Raising a lower bound a few operators at a time: 4 electrons in 4 orbitals of the nitrite ion

The nitrite ion (NO₂⁻, SMILES O=N[O-], with its heavy atoms numbered from the left). Bond lengths in Å: O1–N, N–O3 1.27. We keep 4 electrons in 4 localized RHF/cc-pVDZ orbitals, and freeze the other 20. Filled in the mean field: 1 = σ(N–O3), 2 = π(N–O3). Empty: 3 = π*(O1–N–O3), 4 = σ*(N–O3).

Let a_p and b_p remove an up and a down electron from orbital p, and E_pq = a_p†a_q + b_p†b_q. Then H = Σ h_pq E_pq + ½ Σ (pq|rs) (E_pq E_rs − δ_qr E_ps) is defined by these rounded integrals, with h_pq = h_qp and (pq|rs) = (qp|rs) = (rs|pq). Any others are set to zero. That can drop small repulsion integrals. With that and the rounding, this H is only a model of the active space. Energies are in millihartree.
h11 = −2941, h22 = −2061, h33 = −1432, h44 = −1571, h14 = 196, h23 = −165
(11|11) = 888, (11|22) = 624, (11|33) = 548, (11|44) = 779, (22|22) = 624, (22|33) = 464, (22|44) = 591, (33|33) = 566, (33|44) = 555, (44|44) = 748
(12|12) = 60, (13|13) = 22, (14|14) = 202, (23|23) = 120, (24|24) = 30, (34|34) = 33
(11|14) = −25, (11|23) = 26, (22|14) = −94, (22|23) = 106, (33|14) = 66, (33|23) = −57, (44|14) = −13, (44|23) = 22
(12|13) = −6, (12|24) = −17, (12|34) = −36, (13|24) = −21, (13|34) = 14, (14|23) = −119

E₀ is the lowest energy of this finite-basis H for N↑ = 2 up and N↓ = 2 down electrons. Write u_p = a_p†a_p and d_p = b_p†b_p for the occupations. ⟨H⟩ is linear in the moments, the expectation values of normal-ordered products, which make up the reduced density matrices (RDMs). As H is real, we can take the state to be real, so that a product and its adjoint have the same moment. We also average every state over exchanging up and down, so that ⟨d1⟩ = ⟨u1⟩ and so on. Minimizing ⟨H⟩ over all values of the moments that meet a chosen set of necessary conditions is a semidefinite program, and gives a lower bound (the variational 2-RDM method, or bootstrap).

The N-representability conditions that we impose are:
- Sum rules: ⟨(N↑ − 2)X⟩ = ⟨(N↓ − 2)X⟩ = 0, where X is 1, a_p†a_q or b_p†b_q.
- Box bounds: a product of occupations has a moment between 0 and 1, and any other moment is within ±0.5.
- ⟨A†A⟩ ≥ 0 for each single operator A that is a product of one or two creators or annihilators.
- The square O†O has ⟨O†O⟩ ≥ 0 for every real combination O of the operators in a chosen basis, so that their moment matrix ⟨A†B⟩ is positive semidefinite. It has a block for each way of changing N↑ and N↓, up to exchanging them: a†a (with b†b and 1), a†b, aa, ba, a†a†, a†b†, a and a†. Complete blocks give the P (pair), Q (hole pair) and G (particle–hole) conditions.

This H is small enough to diagonalize, so we do that first. To make a trial state, we take the main kets of the exact lowest state, and optimize and round their amplitudes. This trial state, which we don't normalize, gives an upper bound. In its kets, pq creates the singlet pair a_p†b_q† + a_q†b_p†, and pp creates a_p†b_p†.
ψ = 200|11 22⟩ − 26|11 33⟩ − 14|22 44⟩ − 13|11 23⟩ + 8|14 23⟩ − 4|11 44⟩ − 4|12 34⟩ + 3|14 33⟩ + 3|33 44⟩ − 2|14 22⟩
Its energy is U ≈ −6169.950, and its correlation energy, counted from its first ket, is 54. The orbitals hold 1.98, 1.95, 0.05 and 0.02 electrons. By the gap we mean U minus the lower bound, and by a gain or loss a rise or fall of the lower bound. We also solve with complete blocks beforehand, and use that bound and E₀ to judge our progress and decide when to stop.

We start with the operators that come nearest to annihilating ψ, those whose ⟨A†A⟩ in ψ is under 0.2 times its average over all states with this number and spin:
Block a†a: all but the constant, u1, u2, a3†a1, a3†a2, a4†a1, a4†a2, d1, d2, b3†b1, b3†b2, b4†b1 and b4†b2
Block a†b: all but a3†b1, a3†b2, a4†b1 and a4†b2
Block aa: all but a2a1
Block ba: all but b1a1, b2a1, b1a2 and b2a2
Block a†a†: all but a3†a4†
Block a†b†: all but a3†b3†, a3†b4†, a4†b3† and a4†b4†
Block a: a3, a4
Block a†: a1†, a2†
The bound is then −6968.

At each step we look for single operators or small groups that would rule out the current minimizer, and shortlist them, mainly by cheap estimates that use ψ. We try each candidate by solving again, and keep the one that raises the bound most per operator. Those that we show or work through are picked afterwards: the winner, and a sample that favours large gains and violations. Choices are made before rounding, and ties or very near ties are broken arbitrarily. Gains, losses and computed bounds follow from the rounded gaps, so a very small gain or loss shows as zero. Moments, matrix entries, weights and other diagnostics are each rounded from unrounded values, so they can disagree in the last digits, or show as zero when small. Numbers are computed in floating point unless they are called proved. Proved bounds are rounded outwards, and the windows between them come from the printed numbers, as do percentages. By the minimizer we mean the optimal moments, taken near their analytic centre if they aren't unique.

The dual solution is a certificate: it writes ⟨H⟩ as the bound plus nonnegative terms, such as weighted squares. A term's slack is its value in ψ, so the slacks add up to the gap and show where the bound, or ψ, falls short. In a tight certificate, an operator's square can therefore have a large weight only if the operator nearly annihilates ψ. A certificate's split into squares isn't unique, so squares that we quote in different places can come from different splits.

Step 1. The gap is 798. We try 34 candidates, and show 9.
Slack in each block or other part of the certificate, leaving out any that rounds to zero: box bounds 754, single operators 11, a†a 17, a†b 4, aa 1, ba 4, a†a† 1, a†b† 5, a† 1.
Terms with most slack, taking at most one from each block: 476(0.5 − ⟨a1†b2†b3a4⟩) has 211; 392(0.5 + ⟨a1†a2†a4a3⟩) has 181; 404(0.5 + ⟨a1†b1†b4a4⟩) has 174.
(a) The minimizer has ⟨a2†a3⟩ = 0.5 (−0.05 in ψ; coefficient −660 in ⟨H⟩, counting every term with this moment), ⟨a1†a2†a4a3⟩ = −0.5 (−0.04 in ψ; coefficient 392 in ⟨H⟩), ⟨u2⟩ = 1, ⟨u3⟩ = 0, ⟨u4⟩ = 0, ⟨u1u4⟩ = 0, ⟨u2u3⟩ = 0 and ⟨u3a1†a4⟩ = 0. For O = a1†a4 + u3 − 0.7 a3†a2,
⟨O†O⟩ = [⟨u4⟩ − ⟨u1u4⟩] + ⟨u3⟩ + 0.49[⟨u2⟩ − ⟨u2u3⟩] + 2⟨u3a1†a4⟩ + 1.4⟨a1†a2†a4a3⟩ − 1.4⟨a2†a3⟩ = 0.00 + 0.00 + 0.49 + 0.00 − 0.70 − 0.70 = −0.91, against 0.53 in ψ.
Adding a3†a2 would constrain ⟨a1†b2†b3a4⟩, ⟨a1†a2†a4a3⟩ and ⟨a2†b2†b3a3⟩, whose box-bound terms have slack 211 + 181 + 90 = 482. It gains 489.
(b) The minimizer has ⟨a1†b2†b3a4⟩ = 0.5 (0.06 in ψ; coefficient −476 in ⟨H⟩). For O = a1†a4 − 0.4 b3†b2,
⟨O†O⟩ = [⟨u4⟩ − ⟨u1u4⟩] + 0.16[⟨u2⟩ − ⟨u2u3⟩] − 0.8⟨a1†b2†b3a4⟩ = 0.00 + 0.16 − 0.40 = −0.24, against 0.12 in ψ.
Adding b3†b2 would constrain ⟨a1†b2†b3a4⟩, ⟨a1†a2†a4a3⟩ and ⟨a2†b2†b3a3⟩, whose box-bound terms have slack 211 + 181 + 90 = 482. It gains 489.
(c) The minimizer has ⟨d1a2†a3⟩ = 0.5 (−0.05 in ψ; coefficient 104 in ⟨H⟩), ⟨a1†b1†b3a3⟩ = −0.5 (0.00 in ψ; coefficient 44 in ⟨H⟩), ⟨u1⟩ = 1, ⟨u1d2⟩ = 1, ⟨u1d3⟩ = 0 and ⟨a1†b1†b3a2⟩ = 0. For O = a1†b3 − a2†b1 − 0.7 a3†b1,
⟨O†O⟩ = [⟨u3⟩ − ⟨u1d3⟩] + [⟨u1⟩ − ⟨u1d2⟩] + 0.49[⟨u1⟩ − ⟨u1d3⟩] + 2⟨a1†b1†b3a2⟩ + 1.4⟨a1†b1†b3a3⟩ − 1.4⟨d1a2†a3⟩ = 0.00 + 0.00 + 0.49 + 0.00 − 0.70 − 0.70 = −0.91, against 0.57 in ψ.
Adding a3†b1 would constrain ⟨a1†b2†b3a4⟩ and ⟨a1†b1†b3a3⟩, whose box-bound terms have slack 211 + 22 = 233. It gains 222.
Gains from other candidates: the constant → 2; a4†a1 → 403; b4†b1 → 403; a4†b1 → 219; b1a1 → 195; a3†b4† → 251.
We keep a3†a2, which moves an electron from π(N–O3) to π*(O1–N–O3). The new certificate has a3†a2 in the square of b1†b4 + 0.82 a1†a4 − 0.5 b2†b3 − 0.28 a3†a2 + …, with weight 841, and its cross terms with a3†a2 supply all of the coefficient −476 of ⟨a1†b2†b3a4⟩ in ⟨H⟩.

In tables, O combines the new operators, and perhaps some already in the basis, so that its square has a negative average at the minimizer.

Step 2. The gap is 309. We try 29 candidates, and show 8.
Terms with most slack: 404(0.5 + ⟨a1†b1†b4a4⟩) has 174; 84(0.5 − ⟨a1†b2†b4a3⟩) has 40.
The off-diagonal moments that lower the minimizer's energy most, relative to ψ, are ⟨a1†b1†b4a4⟩ = −0.5 (−0.07 in ψ; coefficient 404 in ⟨H⟩), ⟨a1†b2†b4a3⟩ = 0.5 (0.02 in ψ; coefficient −84 in ⟨H⟩) and ⟨a1†b2†b3a4⟩ = 0.14 (0.06 in ψ; coefficient −476 in ⟨H⟩).
The minimizer has ⟨a2†b2†b4a4⟩ = −0.5 (−0.02 in ψ; coefficient 60 in ⟨H⟩), ⟨u2d2⟩ = 0.97 and ⟨u4d4⟩ = 0.00. For O = b4a4 + 0.4 b2a2,
⟨O†O⟩ = ⟨u4d4⟩ + 0.16⟨u2d2⟩ + 0.8⟨a2†b2†b4a4⟩ = 0.00 + 0.16 − 0.40 = −0.24, against 0.14 in ψ.
Adding b2a2 would constrain ⟨a2†b2†b4a4⟩, whose box-bound term has slack 29. It gains 28.
Other candidates:
add | O | ⟨O†O⟩ | in ψ | gain
a3†a1 | b1†b3 + 0.4 a3†a1 | −0.24 | 0.16 | 57
a4†a1 | b1†b4 + 0.4 a4†a1 | −0.22 | 0.11 | 184
b3†b1 | a1†a3 + 0.4 b3†b1 | −0.24 | 0.16 | 57
b4†b1 | a1†a4 + 0.4 b4†b1 | −0.22 | 0.11 | 174
a4†b1 | a1†b4 − 0.4 a4†b1 | −0.25 | 0.11 | 193
a4†b3† | a2†b1† − 0.4 a4†b3† | −0.24 | 0.14 | 39
a4†b4† | a1†b1† + 0.4 a4†b4† | −0.25 | 0.11 | 184
We keep a4†b1, which moves an electron from σ(N–O3) to σ*(N–O3) and flips its spin.

Step 3. The gap is 115.7. We try 26 candidates, and show 8.
Slack by part: box bounds 51, a†a 32, a†b 27, ba 2, a†b† 4.
Off the diagonal, the energy is lowered most by ⟨a1†b2†b3a4⟩ = 0.16 (0.06 in ψ; coefficient −476 in ⟨H⟩), ⟨a1†b1†b4a4⟩ = −0.18 (−0.07 in ψ; coefficient 404 in ⟨H⟩) and ⟨a2†b2†b4a4⟩ = −0.5 (−0.02 in ψ; coefficient 60 in ⟨H⟩).
The minimizer has ⟨a1†b1†b3a3⟩ = −0.5 (0.00 in ψ; coefficient 44 in ⟨H⟩), ⟨u1⟩ = 0.97, ⟨u3⟩ = 0.05, ⟨u1d1⟩ = 0.94 and ⟨u3d3⟩ = 0. For O = a1†b1† + 0.4 a3†b3†,
⟨O†O⟩ = [1 − 2⟨u1⟩ + ⟨u1d1⟩] + 0.16[1 − 2⟨u3⟩ + ⟨u3d3⟩] + 0.8⟨a1†b1†b3a3⟩ = 0.00 + 0.14 − 0.40 = −0.26, against 0.16 in ψ.
Adding a3†b3† would constrain ⟨a1†b1†b3a3⟩, whose box-bound term has slack 22. It gains 21.6.
Other candidates:
add | O | ⟨O†O⟩ | in ψ | gain
a4†a2 | b2†b4 + 0.4 a4†a2 | −0.25 | 0.14 | 30.8
b4†b1 | a1†a4 − 0.7 b2†b3 − 0.2 a3†a2 + 0.2 b4†b1 | −0.033 | 0.023 | 13.0
b4†b2 | a2†a4 + 0.4 b4†b2 | −0.25 | 0.14 | 30.8
a3†b1 | a1†b3 − 0.4 a3†b1 | −0.25 | 0.16 | 25.6
a4†b2 | a2†b4 − 0.4 a4†b2 | −0.24 | 0.14 | 33.9
b2a2 | b4a4 + 0.5 b2a2 | −0.26 | 0.23 | 25.1
a4†b4† | a2†b2† + 0.4 a4†b4† | −0.25 | 0.16 | 32.8
We keep a4†b2, which moves an electron from π(N–O3) to σ*(N–O3) and flips its spin. The new certificate has a4†b2 in the square of a1†b3 − 0.5 a2†b4 − 0.16 a3†b4 + 0.16 a4†b2 + …, with weight 387, and its cross terms with a4†b2 supply all of the coefficient 60 of ⟨a2†b2†b4a4⟩ in ⟨H⟩.

Step 4. The gap is 81.8. We try 24 candidates.
Slack by part: box bounds 22, a†a 29, a†b 26, ba 1, a†b† 4.
Terms with most slack: the square of a1†a4 + 0.91 b1†b4 − 0.62 b2†b3 + 0.39 d3 + … with weight 599 has 27; 44(0.5 + ⟨a1†b1†b3a3⟩) has 22.
Off the diagonal, the energy is lowered most by ⟨a1†b1†b4a4⟩ = −0.17 (−0.07 in ψ; coefficient 404 in ⟨H⟩), ⟨a1†b2†b3a4⟩ = 0.12 (0.06 in ψ; coefficient −476 in ⟨H⟩) and ⟨a1†a2†a4a3⟩ = −0.10 (−0.04 in ψ; coefficient 392 in ⟨H⟩).
As a check, we then solve for each operator not yet in block a†a, with these gains: the constant → 0.9; u1 → 0.9; u2 → 1.0; a3†a1 → 21.8; a4†a1 → 21.0; a4†a2 → 2.2; d1 → 0.9; d2 → 0.9; b3†b1 → 21.8; b3†b2 → 11.7; b4†b1 → 20.1; b4†b2 → 2.2.
And for each not yet in block a†b: a3†b1 → 24.0; a3†b2 → 8.0.
And for each not yet in block aa: a2a1 → 0.4.
And for each not yet in block ba: b1a1 → 20.9; b2a1 → 0.0; b1a2 → 0.0; b2a2 → 3.5.
And for each not yet in block a†a†: a3†a4† → 0.4.
And for each not yet in block a†b†: a3†b3† → 21.5; a3†b4† → 0.2; a4†b3† → 0.2; a4†b4† → 2.3.
The best of these is also the best of our candidates. We keep a3†b1, which moves an electron from σ(N–O3) to π*(O1–N–O3) and flips its spin. To see why a2†b4 and a3†b1 go together, note that a2†b4|14 23⟩ = −a3†b1|11 22⟩ and a2†b4|12 34⟩ = a3†b1|11 22⟩. In ψ, |14 23⟩, |12 34⟩ and |11 22⟩ have amplitudes 8, −4 and 200, so they cancel in a2†b4 + 0.06 a3†b1. Its square averages to 0.00085 in ψ, against 0.0043 for a2†b4 alone. The new certificate has a3†b1 in the square of a2†b4 − 0.67 a1†b3 + 0.2 a3†b4 + 0.11 a3†b1 + …, with weight 291, and its cross terms with a3†b1 supply all of the coefficient 44 of ⟨a1†b1†b3a3⟩ in ⟨H⟩.

If a square averages to −v at the minimizer, forcing it up to zero should raise the bound by about kv²/2, where k is its stiffness. A new operator often gains more than that, since it allows other squares too. One extra solve gives the stiffness of every square: 1/k = gᵀ(∇²Φ)⁻¹g, where g is the gradient of that average with respect to the independent moments, and Φ = −μ Σ log det is the interior-point solver's barrier, summed over the blocks and scalar inequalities, at the central path's point with μ = gap/200. These estimates can be a poor guide, so we leave them out at steps where box bounds account for much of the gap.

Step 5. The gap is 57.8. We try 27 candidates, and show 11.
Terms with most slack: the square of a1†a4 + 0.86 b1†b4 − 0.62 b2†b3 + 0.4 d3 + … with weight 615 has 27; the square of a1†b4 − 0.37 a2†b3 − 0.22 a4†b1 − 0.13 a1†b1 + … with weight 770 has 19.
(a) The minimizer has ⟨a1†a2†a4a3⟩ = −0.11 (−0.04 in ψ; coefficient 392 in ⟨H⟩) and ⟨a1†b1†b4a4⟩ = −0.17 (−0.07 in ψ; coefficient 404 in ⟨H⟩). For A = a1†a4, B = b2†b3, C = a3†a2 and D = b4†b1,
⟨A†A⟩ = ⟨u4⟩ − ⟨u1u4⟩ = 0.032
⟨A†B⟩ = ⟨a1†b3†b2a4⟩ = −0.010, ⟨B†B⟩ = ⟨u3⟩ − ⟨u2u3⟩ = 0.045
⟨A†C⟩ = −⟨a1†a2†a4a3⟩ = 0.110, ⟨B†C⟩ = ⟨a2†b2†b3a3⟩ = −0.16, ⟨C†C⟩ = ⟨u2⟩ − ⟨u2u3⟩ = 0.95
⟨A†D⟩ = ⟨a1†b1†b4a4⟩ = −0.173, ⟨B†D⟩ = −⟨a1†a2†a4a3⟩ = 0.11, ⟨C†D⟩ = ⟨a1†b3†b2a4⟩ = −0.01, ⟨D†D⟩ = ⟨u1⟩ − ⟨u1u4⟩ = 0.97
So O = A − 0.7B − 0.2C + 0.2D has ⟨O†O⟩ = −0.043, against 0.023 in ψ.
Adding b4†b1 would give the enlarged matrix the lowest eigenvalue −0.042, whose eigenvector's square has stiffness 14000, which suggests a gain of 12. It gains 20.4.
(b) The minimizer has ⟨u2d2⟩ = 0.913 (0.96 in ψ), ⟨u2⟩ = 0.955, ⟨u3⟩ = 0.05, ⟨u3d3⟩ = 0.00 and ⟨a2†b2†b3a3⟩ = −0.157. For O = a2†b2† + 0.2 a3†b3†,
⟨O†O⟩ = [1 − 2⟨u2⟩ + ⟨u2d2⟩] + 0.04[1 − 2⟨u3⟩ + ⟨u3d3⟩] + 0.4⟨a2†b2†b3a3⟩ = 0.003 + 0.036 − 0.063 = −0.024, against 0.0054 in ψ.
Adding a3†b3† would give eigenvalue −0.023 and stiffness 10000, so we expect 2.6. It gains 3.4.
Gains from other candidates: a3†a1 → 0.9; a4†a1 → 18.7; a4†a1 and b3†b2 → 36.7; b3†b2 → 10.5; b3†b2 and b4†b1 → 36.7; a3†b2 → 7.9; b2a2 → 3.6; a3†a4† → 0.3; a4†b4† → 2.8.
We keep b4†b1, which moves an electron from σ(N–O3) to σ*(N–O3). Note that a1†a4|22 44⟩ = b4†b1|11 22⟩. These kets have amplitudes −14 and 200 in ψ, so they cancel in a1†a4 + 0.07 b4†b1. Its square averages to 0.0054 in ψ, against 0.010 for a1†a4 alone. The new certificate has b4†b1 in the square of a1†a4 + 0.56 b1†b4 − 0.54 b2†b3 + 0.15 b4†b1 + …, with weight 747, and its cross terms with b4†b1 supply 222 of the coefficient 404 of ⟨a1†b1†b4a4⟩ in ⟨H⟩.

Step 6. The gap is 37.4. We try 22 candidates, and show 10.
Slack by part: box bounds 0.1, single operators 0.2, a†a 18.1, a†b 15.5, aa 0.1, ba 2.0, a†a† 0.1, a†b† 1.3.
Terms with most slack: the square of a1†a4 − 0.89 b2†b3 + 0.75 b1†b4 + 0.43 d3 + … with weight 448 has 15; the square of a1†b4 − 0.69 a2†b3 + 0.23 a2†b2 − 0.23 a3†b3 + … with weight 392 has 7.
(a) The minimizer has ⟨a1†b2†b3a4⟩ = 0.12 (0.06 in ψ; coefficient −476 in ⟨H⟩) and ⟨a2†b2†b3a3⟩ = −0.19 (−0.13 in ψ; coefficient 240 in ⟨H⟩). For A = a1†a4, B = a2†a3, C = b3†b2 and D = b4†b1,
⟨A†A⟩ = ⟨u4⟩ − ⟨u1u4⟩ = 0.022
⟨A†B⟩ = −⟨a1†a3†a4a2⟩ = −0.021, ⟨B†B⟩ = ⟨u3⟩ − ⟨u2u3⟩ = 0.046
⟨A†C⟩ = ⟨a1†b2†b3a4⟩ = 0.122, ⟨B†C⟩ = ⟨a2†b2†b3a3⟩ = −0.192, ⟨C†C⟩ = ⟨u2⟩ − ⟨u2u3⟩ = 0.95
⟨A†D⟩ = ⟨a1†b1†b4a4⟩ = −0.132, ⟨B†D⟩ = ⟨a1†b2†b3a4⟩ = 0.12, ⟨C†D⟩ = −⟨a1†a3†a4a2⟩ = −0.02, ⟨D†D⟩ = ⟨u1⟩ − ⟨u1u4⟩ = 0.98
So O = A − 0.9B − 0.3C + 0.2D has ⟨O†O⟩ = −0.049, against 0.028 in ψ.
Adding b3†b2 would give eigenvalue −0.029 and stiffness 44000, so we expect 19. It gains 16.3.
(b) The minimizer has ⟨a2†b2†b3a3⟩ = −0.19 (−0.13 in ψ; coefficient 240 in ⟨H⟩), ⟨u2d2⟩ = 0.92 and ⟨u3d3⟩ = 0.009. For O = b3a3 + 0.2 b2a2,
⟨O†O⟩ = ⟨u3d3⟩ + 0.04⟨u2d2⟩ + 0.4⟨a2†b2†b3a3⟩ = 0.009 + 0.037 − 0.076 = −0.030, against 0.0050 in ψ.
Adding b2a2 would give eigenvalue −0.030 and stiffness 9600, so we expect 4.3. It gains 5.7.
(c) The minimizer has ⟨a2†b2†b3a3⟩ = −0.192 (−0.13 in ψ; coefficient 240 in ⟨H⟩), ⟨u2d3⟩ = 0.033 (0.009 in ψ), ⟨u2⟩ = 0.95 and ⟨u3⟩ = 0.046. For O = a2†b3 − 0.2 a3†b2,
⟨O†O⟩ = [⟨u3⟩ − ⟨u2d3⟩] + 0.04[⟨u2⟩ − ⟨u2d3⟩] + 0.4⟨a2†b2†b3a3⟩ = 0.013 + 0.037 − 0.077 = −0.027, against 0.0054 in ψ.
Adding a3†b2 would give eigenvalue −0.040 and stiffness 11000, so we expect 8.8. It gains 10.0.
Gains from other candidates: u2 → 2.9; a3†a1 → 0.7; a4†a1 → 15.6; a4†a1, d2 and b3†b2 → 23.0; b2a1 → 0.2; a3†b3† → 6.0; a4†b4† → 0.8.
We keep b3†b2, which moves an electron from π(N–O3) to π*(O1–N–O3).

Step 7. The gap is 21.14. We try 19 candidates, and show 9.
Slack by part: box bounds 0.1, single operators 0.3, a†a 10.3, a†b 8.6, aa 0.2, ba 0.8, a†a† 0.2, a†b† 0.6.
Terms with most slack: the square of a1†a4 − 0.34 a2†a3 − 0.32 b2†b3 − 0.14 b3†b2 + … with weight 1049 has 6; the square of a2†b3 − 0.41 a2†b2 + 0.35 a3†b3 − 0.32 a1†b4 + … with weight 325 has 5.
(a) The minimizer has ⟨a2†b2†b3a3⟩ = −0.21 (−0.13 in ψ; coefficient 240 in ⟨H⟩), ⟨u2d2⟩ = 0.91 and ⟨u3d3⟩ = 0.012. For O = b3a3 + 0.2 b2a2,
⟨O†O⟩ = ⟨u3d3⟩ + 0.04⟨u2d2⟩ + 0.4⟨a2†b2†b3a3⟩ = 0.012 + 0.036 − 0.084 = −0.036, against 0.0050 in ψ.
Adding b2a2 would give eigenvalue −0.043 and stiffness 6600, so we expect 6.1. It gains 6.52.
(b) The minimizer has ⟨u1u3⟩ = 0.050 (0.024 in ψ), ⟨a1†b2†b4a3⟩ = 0.106 (0.02 in ψ; coefficient −84 in ⟨H⟩), ⟨u2⟩ = 0.95, ⟨u3⟩ = 0.054 and ⟨u2u4⟩ = 0.01. For O = a1†a3 − 0.1 b4†b2,
⟨O†O⟩ = [⟨u3⟩ − ⟨u1u3⟩] + 0.01[⟨u2⟩ − ⟨u2u4⟩] − 0.2⟨a1†b2†b4a3⟩ = 0.0040 + 0.0094 − 0.0212 = −0.0078, against 0.0081 in ψ.
Adding b4†b2 would give eigenvalue −0.015 and stiffness 21000, so we expect 2.4. It gains 3.59.
(c) The minimizer has ⟨u1d1⟩ = 0.971 (0.984 in ψ) and ⟨a1†b1†b4a4⟩ = −0.096 (−0.069 in ψ; coefficient 404 in ⟨H⟩). For A = a1†b1† and B = a4†b4†,
⟨A†A⟩ = 1 − 2⟨u1⟩ + ⟨u1d1⟩ = 0.0033
⟨A†B⟩ = ⟨a1†b1†b4a4⟩ = −0.096, ⟨B†B⟩ = 1 − 2⟨u4⟩ + ⟨u4d4⟩ = 0.97
So O = A + 0.1B has ⟨O†O⟩ = −0.0062, against 0.00095 in ψ.
Adding a4†b4† would give eigenvalue −0.0093 and stiffness 30000, so we expect 1.3. It gains 1.23.
Gains from other candidates: a3†a1 → 3.20; d2 → 5.25; a3†b2 → 10.42; a3†b3† → 6.15; a3†b4† → 0.34; a4†b3† → 0.34.
We keep a3†b2, which moves an electron from π(N–O3) to π*(O1–N–O3) and flips its spin. Note that a2†b3|11 33⟩ = −a3†b2|11 22⟩. These kets have amplitudes −26 and 200 in ψ, so they cancel in a2†b3 − 0.13 a3†b2. Its square averages to 0.00078 in ψ, against 0.017 for a2†b3 alone. The new certificate has a3†b2 in the square of a2†b3 − 0.25 a1†b4 − 0.23 a3†b3 − 0.19 a3†b2 + …, with weight 402, and its cross terms with a3†b2 supply 152 of the coefficient 240 of ⟨a2†b2†b3a3⟩ in ⟨H⟩.

Step 8. The gap is 10.72. We try 21 candidates.
Terms with most slack: the square of a1†a4 − 0.19 b2†b3 + 0.17 b1†b4 + 0.13 u3 + … with weight 1675 has 3.0; the square of a2†b3 − 0.25 a3†b3 − 0.19 a3†b2 + 0.16 a2†b2 + … with weight 395 has 1.4.
As a check, we then solve for each operator not yet in block a†a, with these gains: the constant → 2.64; u1 → 2.59; u2 → 2.69; a3†a1 → 0.18; a4†a1 → 2.12; a4†a2 → 0.23; d1 → 2.46; d2 → 2.80; b3†b1 → 0.18; b4†b2 → 0.23.
And for each not yet in block ba: b1a1 → 0.04; b2a1 → 0.05; b1a2 → 0.05; b2a2 → 0.41.
And for each not yet in block a†b†: a3†b3† → 0.19; a3†b4† → 0.00; a4†b3† → 0.00; a4†b4† → 0.52.
The best of these is also the best of our candidates. We keep d2, which counts the down electrons in π(N–O3).

Step 9. The gap is 7.92. We try 20 candidates, and show 6.
Terms with most slack: the square of a1†a4 − 0.3 b2†b3 − 0.22 a2†a3 + 0.12 d3 + … with weight 1501 has 2.8; the square of a1†b2 + 0.9 a2†b4 − 0.81 a1†b3 + 0.56 a3†b4 + … with weight 130 has 0.9.
Off the diagonal, the energy is lowered most by ⟨a1†b1†b4a4⟩ = −0.088 (−0.069 in ψ; coefficient 404 in ⟨H⟩), ⟨d2a2†a3⟩ = −0.075 (−0.063 in ψ; coefficient 424 in ⟨H⟩) and ⟨a2†b2†b3a3⟩ = −0.140 (−0.126 in ψ; coefficient 240 in ⟨H⟩).
add | lowest eigenvector of the enlarged matrix | eigenvalue −v | eigenvector's square in ψ | k | kv²/2 | gain
u1 | 0.6 d2 − 0.6 u1 + 0.3 d3 − 0.3 u4 + … | −0.0068 | 0.0015 | 46000 | 1.1 | 1.36
a4†a1 | 0.5 a2†a3 + 0.5 b2†b3 − 0.5 a1†a4 − 0.09 a4†a1 + … | −0.0037 | 0.0011 | 380000 | 2.6 | 2.27
b1a1 | b4a4 + 0.09 b1a1 + 0.09 b4a1 + 0.09 b1a4 + … | −0.0016 | 0.00058 | 53000 | 0.07 | 0.07
b2a2 | 0.9 b3a3 + 0.3 b4a4 + 0.2 b2a2 + 0.1 b3a2 + … | −0.0047 | 0.0020 | 25000 | 0.28 | 0.32
a3†b3†, a4†b4† | 0.7 a1†b1† + 0.7 a2†b2† + 0.1 a3†b3† + 0.09 a4†b4† + … | −0.012 | 0.0016 | 16000 | 1.2 | 1.25
a4†b4† | 0.9 a1†b1† + 0.4 a2†b2† + 0.2 a2†b3† + 0.09 a4†b4† + … | −0.0066 | 0.0019 | 45000 | 1.0 | 0.79
We keep a4†a1, which moves an electron from σ(N–O3) to σ*(N–O3). Note that b1†b4|22 44⟩ = a4†a1|11 22⟩. These kets have amplitudes −14 and 200 in ψ, so they cancel in b1†b4 + 0.07 a4†a1. Its square averages to 0.0054 in ψ, against 0.010 for b1†b4 alone.

Step 10. The gap is 5.65. We try 20 candidates, and show 8.
Terms with most slack: the square of a1†b2 + 0.75 a3†b4 + 0.44 a2†b4 − 0.28 a1†b3 + … with weight 198 has 1.3; the square of a1†a4 + 0.71 b1†b4 − 0.43 a2†a3 − 0.37 b2†b3 + … with weight 647 has 0.8; the square of a2†b2† + 0.79 a2†b3† + 0.79 a3†b2† − 0.56 a1†b1† + … with weight 31 has 0.34.
add | eigenvector | −v | in ψ | k | kv²/2 | gain
u1 | 0.6 d2 − 0.6 u1 + 0.3 d3 − 0.3 u4 + … | −0.0045 | 0.0013 | 48000 | 0.49 | 0.89
a3†a1 | 0.6 a3†a4 + 0.4 b3†b4 − 0.4 a2†a1 + 0.05 a3†a1 + … | −0.0018 | 0.0012 | 130000 | 0.21 | 0.32
a4†a2 | 0.5 a1†a2 − 0.4 b2†b4 − 0.4 a4†a3 − 0.06 a4†a2 + … | −0.0025 | 0.0011 | 170000 | 0.53 | 0.64
b4†b2 | 0.5 b1†b2 − 0.4 a2†a4 + 0.4 a1†a3 − 0.06 b4†b2 + … | −0.0025 | 0.0011 | 170000 | 0.53 | 0.64
b2a2 | b3a3 + 0.2 b4a4 + 0.1 b2a2 − 0.05 b4a1 + … | −0.0028 | 0.00081 | 42000 | 0.16 | 0.24
a3†b3† | 0.9 a2†b2† + 0.4 a1†b1† + 0.1 a3†b3† + 0.07 a1†b4† + … | −0.0026 | 0.0024 | 40000 | 0.14 | 0.26
a3†b3†, a4†b4† | 0.7 a1†b1† + 0.7 a2†b2† + 0.1 a3†b3† + 0.09 a4†b4† + … | −0.0089 | 0.0014 | 20000 | 0.79 | 1.32
a4†b4† | 0.9 a1†b1† + 0.3 a2†b2† + 0.2 a2†b3† + 0.1 a4†b4† + … | −0.0043 | 0.0013 | 49000 | 0.45 | 0.58
We keep u1, which counts the up electrons in σ(N–O3). Note that d2|11 22⟩ = u1|11 22⟩. So this ket of ψ is annihilated by d2 − u1. Its square averages to 0.029 in ψ, against 1.0 for d2 alone. The new certificate has u1 in the square of d2 − 0.98 u1 − 0.91 u4 + 0.91 d3 + …, with weight 161.

Steps 11 to 13, showing only what we keep:
step | gap | add | O | ⟨O†O⟩ | in ψ | gain
11 | 4.76 | a4†a2 | a1†a2 − 0.7 b2†b4 − 0.6 a4†a3 + 0.5 b1†b2 − 0.3 b4†b3 − 0.1 a4†a2 | −0.0028 | 0.0044 | 0.56
12 | 4.20 | a3†b3†, a4†b4† | a1†b1† + 0.9 a2†b2† + 0.2 a3†b3† + 0.1 a4†b4† | −0.018 | 0.0071 | 1.60
13 | 2.597 | b1a1, b2a2 | b4a4 + 0.9 b3a3 + 0.2 b2a2 + 0.1 b1a1 | −0.013 | 0.0050 | 0.688

With 15 operators added, the bound is −6171.859 and the gap is 1.909. We stop here, because little is left to gain in this way.

To judge what completing one block would gain, we can add up kv²/2 over the negative eigenvectors that it would have at the last minimizer:
block | lowest eigenvalue | Σ kv²/2 | gain
a†a | −0.00094 | 0.17 | 0.261
aa | 0 | 0 | 0.000
ba | −0.000061 | <0.001 | 0.001
a†a† | 0 | 0 | 0.000
a†b† | −0.00062 | 0.013 | 0.010
Completing every block, which gives all of P, Q and G, would leave a gap of 1.648. Adding the T1 and T2 conditions as well, ⟨O†O + OO†⟩ ≥ 0 for every cubic O, would leave 0.211.

To see which of the first 12 choices still matter, we take each out of the final basis in turn:
operators | gain when added | loss if removed now
a3†a2 | 489 | 7.96
a4†b1 | 193 | 1.80
a4†b2 | 33.9 | 0.007
a3†b1 | 24.0 | 0.013
b4†b1 | 20.4 | 2.16
b3†b2 | 16.3 | 7.96
a3†b2 | 10.42 | 1.77
d2 | 2.80 | 0.236
a4†a1 | 2.27 | 2.16
u1 | 0.89 | 0.188
a4†a2 | 0.56 | 1.28
a3†b3†, a4†b4† | 1.60 | 1.78

A cheaper search takes the candidate with the highest score per operator at each step, without trying the others. Let −v be the lowest eigenvalue that the candidate's block would have at the minimizer, and s the average in ψ of that eigenvector's square. From the same start, each score picks up to 13 operators, and stops sooner if it finds no candidate that fits. These are its picks, and the gap after each:
By the violation v: a3†a1 → 584; a3†a2 → 251.6; a4†b4† → 68.1; a4†a1 → 37.0; b2a2 → 31.1; b3†b2 → 12.70; d1 → 9.78; a3†b2 and a4†b1 → 6.95; a3†b3† → 5.59; b4†b1 → 3.27; b1a1 → 2.589; u2 → 2.266.
By the relative violation v/(v + s): a3†a2 → 309; a4†b4† → 124.6; b2a2 → 122.1; a3†a1 → 65.7; b1a1 → 57.6; a3†b3† → 56.1; b2a1 → 51.0; a4†a1 → 24.99; b3†b2 → 10.89; u2 → 6.92; b4†b1 → 5.06; the constant → 4.66; b4†b2 → 4.02.
By their product v²/(v + s): a3†a2 → 309; a4†b4† → 124.6; a3†a1 → 68.1; a4†a1 → 37.0; b2a2 → 31.1; b3†b2 → 12.70; u2 → 9.59; a3†b2 and a4†b1 → 6.79; a3†b3† → 5.46; b1a1 → 4.89; b4†b1 → 2.453; a4†a2 → 2.079.
The search above left 2.597 after 13 operators.

The sum-of-squares certificate for the conditions that we chose, rounded to rational numbers and verified in exact arithmetic, proves E₀ ≥ −6171.859. These are some of its main squares:
weight | operator | slack
882 | a1†a4 + 0.55 b1†b4 − 0.41 a2†a3 − 0.26 b2†b3 + … | 0.52
358 | b1†b4 + 0.57 a2†a3 + 0.24 b2†b3 − 0.2 d3 + … | 0.19
331 | a1†b4 − 0.45 a2†b3 + 0.24 a2†b2 + 0.23 a1†b1 + … | 0.04
227 | a1†b1† + 0.5 a2†b2† + 0.09 a4†b4† + 0.07 a3†b3† + … | 0.05
187 | a1†a2 + 0.86 b1†b2 − 0.66 a1†a3 − 0.65 a4†a3 + … | 0.33
63 | d3 − u1 + d2 − 0.99 u4 + … | 0.10
Since a1†a4 puts an electron into the nearly full σ(N–O3), it nearly annihilates ψ, and its square averages to only 0.010 there.

With the trial state, we have proved −6171.859 ≤ E₀ ≤ −6169.950, a window of 1.909, or 3.5% of ψ's correlation energy. Our earlier diagonalization gave E₀ ≈ −6170.132, so the lower bound is off by 1.727 and the upper by 0.182.